Proving the ground-state spin of a seven-site cluster with 18 bonds as the repulsion varies

The seven sites have one orbital each, and the 18 bonds are 1–2–…–7, 1–3, 1–4, 1–5, 1–6, 1–7, 2–4, 2–5, 2–6, 2–7, 3–5, 3–6 and 4–6. The Hamiltonian is H = −t Σ hᵢⱼ + U Σ nᵢ↑nᵢ↓, where hᵢⱼ = Σσ (c†ᵢσ cⱼσ + h.c.) hops along a bond. Here t = −1, so energies are in units of |t|.

E(S) is the finite model's lowest energy with five electrons and total spin S. Which spin is lowest at each point of 3 ≤ U ≤ 8?

Lower bounds are rounded down, intervals where the spin is proved are rounded inwards, and those that contain a crossing outwards. Percentages come from the printed intervals.

The one-electron levels are −1.894, −1 (four times), 0.598 and 5.297, so five free electrons leave an open shell, with three in the four orbitals at −1. Values on a grid prove nothing in between, but each E is a minimum of functions linear in U, and so is concave. It therefore lies above the chord through any two lower bounds, between their points, and below the straight line ⟨H(U)⟩ of any one trial state, whose slope is that state's number of doubly occupied sites. The lower bounds below come from verified Cholesky factorizations (the numbers of multiplets are 224 for S = 3/2 and 21 for S = 5/2; 0.3 s in all), and the lines from the lowest state at each point, rounded upwards.

U | E(3/2) ≥ | line above E(3/2) | E(5/2) ≥ | line above E(5/2) | other spins ≥
3 | −6.0252 | −6.3605 + 0.1119U | −5.8945 | −5.8944 | −5.9461
4.55 | −5.8929 | −6.1899 + 0.0653U | −5.8945 | −5.8944 | −5.7700
5 | −5.8653 | −6.1518 + 0.0574U | −5.8945 | −5.8944 | −5.7327
8 | −5.7438 | −5.9737 + 0.0288U | −5.8945 | −5.8944 | −5.5686

Between U = 4.55 and 3, the chord under E(3/2) minus the line −5.8944 above E(5/2) goes from 0.0015 to −0.1308, which gives S = 5/2 from 4.55 down to 4.533. The points were chosen one at a time, each near the middle of a long stretch that was still open. Using every interval's chords and the lines from its two ends, they decide this much:

point added | proved | share of the range left open
3 and 8 | S = 3/2 on (3, 4.16); S = 5/2 on (5.33, 8) | 23%
5 | S = 3/2 on (3, 4.48); S = 5/2 on (4.64, 8) | 3.2%
4.55 | S = 3/2 on (3, 4.523); S = 5/2 on (4.533, 8) | 0.20%

The quartet and the sextet cross somewhere in 4.523 ≤ U ≤ 4.533. At U = 4.55 their lines' slopes are 0.0653 and 0, so raising U favours the sextet.